Replacing the long-range repulsion in an acyclic C₁₁H₁₃ radical by a short-range lower bound

The molecule is C₁₁H₁₃, with the SMILES [CH2]C(=C)C=CC(C=C)=CC=C. Its 11 carbons, numbered in that order, have one π orbital each, and the 10 bonds are 1–2–3, 4–5–6–7–8, 9–10–11, 2–4 and 6–9. The Hamiltonian is H = −t Σ hᵢⱼ + U Σ nᵢ↑nᵢ↓ + Σ Vᵢⱼ(nᵢ − 1)(nⱼ − 1), where hᵢⱼ = Σσ (c†ᵢσ cⱼσ + h.c.) hops along a bond. Here t = 2.4 eV and U = 11.13 eV. The geometry is idealized as flat, with bonds of 1.4 Å and 120° angles; 1–2–4–5, 2–4–5–6, 4–5–6–7, 9–6–7–8, 5–6–9–10 and 6–9–10–11 are trans. The last sum has each pair of atoms once. At r Å apart, Vᵢⱼ is the Mataga–Nishimoto form U/(1 + Ur/14.4) rounded to 0.01 eV, which at the shortest distances gives 5.35 eV at 1.40 Å, 3.87 eV at 2.425 Å and 3.52 eV at 2.80 Å.

E₀ is the lowest energy of this finite Pariser–Parr–Pople model with 11 π electrons. How much of the repulsion can a short-range model keep, while staying below it as an operator?

Bounds are rounded outwards (lower ones down, upper ones up), and the uniform repulsion W is rounded down. Errors come from the printed numbers.

Up to one-body terms the repulsion is ½Σᵢⱼ Vᵢⱼnᵢnⱼ, with Vᵢᵢ = U. Some of its rows are:
atom 1: 11.13, 5.35, 3.87, 3.87, 2.88, 2.34, 1.95, 1.87, 2.27, 1.87, 1.74
atom 2: 5.35, 11.13, 5.35, 5.35, 3.87, 2.88, 2.34, 2.27, 2.62, 2.09, 1.87
atom 3: 3.87, 5.35, 11.13, 3.87, 3.52, 2.62, 2.27, 2.34, 2.27, 1.87, 1.65
atom 4: 3.87, 5.35, 3.87, 11.13, 5.35, 3.87, 2.88, 2.62, 3.52, 2.62, 2.27
atom 5: 2.88, 3.87, 3.52, 5.35, 11.13, 5.35, 3.87, 3.52, 3.87, 2.88, 2.34
atom 6: 2.34, 2.88, 2.62, 3.87, 5.35, 11.13, 5.35, 3.87, 5.35, 3.87, 2.88

Put xᵢ = nᵢ − 1, so that Σxᵢ = 0; all eigenvalues below are on such neutral vectors. If V − W is positive semidefinite on them, dropping ½x·(V − W)x can only lower the energy. This is Onsager's argument, and it leaves the repulsion W and a one-body potential. The simpler model's ground state, tried in the full H, also gives an upper bound. A uniform on-site W can be as large as V's least eigenvalue, 4.601 eV, whose charge pattern is (0.07, −0.26, 0.12, 0.32, −0.41, 0.58, −0.33, 0.15, −0.37, 0.21, −0.07). With W = 4.6 eV, the dropped term's mean in H's numerical ground state is spread over V's eigenvectors as follows.

eigenvalue v | ⟨x²⟩ along it | ½(v − 4.6)⟨x²⟩
4.601 | 0.5430 | 0.0003
4.878 | 0.4794 | 0.067
5.276 | 0.4461 | 0.151
5.672 | 0.4438 | 0.238
6.080 | 0.3886 | 0.288
7.101 | 0.2054 | 0.257
7.342 | 0.2035 | 0.279
9.266 | 0.1128 | 0.263
11.907 | 0.0759 | 0.277
16.293 | 0.0336 | 0.196

A small semidefinite program then chooses, for each of three ranges, a W that is positive semidefinite on neutral vectors and makes that mean nearly least, and V − W ⪰ 0 is checked exactly after rounding. The table has each entry where some W isn't 0.

atom or pair | V | W on-site | W up to one bond | W up to two bonds
1 | 11.13 | 7.27 | 6.28 | 9.65
2 | 11.13 | 3.63 | 6.49 | 8.66
3 | 11.13 | 6.92 | 7.30 | 8.64
4 | 11.13 | 5.15 | 6.21 | 7.38
5 | 11.13 | 4.27 | 5.63 | 5.74
6 | 11.13 | 4.15 | 5.91 | 6.98
7 | 11.13 | 4.16 | 6.15 | 7.34
8 | 11.13 | 6.60 | 6.95 | 8.40
9 | 11.13 | 5.06 | 5.96 | 6.80
10 | 11.13 | 4.00 | 6.15 | 7.01
11 | 11.13 | 6.55 | 7.55 | 7.83
1–2 | 5.35 | 0 | 0.94 | 3.49
2–3 | 5.35 | 0 | 1.21 | 2.97
2–4 | 5.35 | 0 | 0.98 | 2.46
4–5 | 5.35 | 0 | 0.54 | 0.99
5–6 | 5.35 | 0 | 0.67 | 1.07
6–7 | 5.35 | 0 | 0.64 | 1.65
6–9 | 5.35 | 0 | 0.74 | 1.25
7–8 | 5.35 | 0 | 1.03 | 2.34
9–10 | 5.35 | 0 | 0.52 | 1.46
10–11 | 5.35 | 0 | 1.29 | 1.90
1–3 | 3.87 | 0 | 0 | 2.08
1–4 | 3.87 | 0 | 0 | 1.60
2–5 | 3.87 | 0 | 0 | 0.26
3–4 | 3.87 | 0 | 0 | 1.25
4–6 | 3.87 | 0 | 0 | 0.19
5–7 | 3.87 | 0 | 0 | 0.18
5–9 | 3.87 | 0 | 0 | −0.01
6–8 | 3.87 | 0 | 0 | 0.84
6–10 | 3.87 | 0 | 0 | 0.29
7–9 | 3.87 | 0 | 0 | 0.19
9–11 | 3.87 | 0 | 0 | 0.62

Each interacting model's energy is certified by Barta's inequality in Lieb's cone of spin-reflection-positive states, in about 3.7 s. The best determinant found gives −16.106 eV, which is 2.079 eV above the last row's upper bound. Errors are measured from that bound, as shares of this correlation energy.

W | largest eigenvalue of V − W | dropped term's mean in H's state | Σ⟨nᵢ↑nᵢ↓⟩ in the simpler model | E₀ ≥ | E₀ ≤ | lower bound's error
none (Hartree) | 16.29 | 8.760 | 2.62 | −30.490 | −14.271 | 592%
uniform on-site | 11.69 | 2.016 | 1.74 | −20.486 | −17.837 | 111%
on-site | 11.13 | 1.422 | 1.63 | −19.796 | −17.955 | 77%
up to one bond | 8.23 | 0.638 | 1.55 | −18.873 | −18.129 | 33%
up to two bonds | 3.82 | 0.375 | 1.51 | −18.575 | −18.170 | 19%
all of V | 0.00 | 0.000 | 1.47 | −18.186 | −18.185 | –

Cutting V off in the fluctuations x, while keeping the one-body potential, isn't safe. Taking U alone or U and the bonds' Vᵢⱼ as W leaves least eigenvalues of −6.53 and −7.66 eV in V − W, and gives energies of about −12.417 and −18.199 eV, the first of which is above E₀.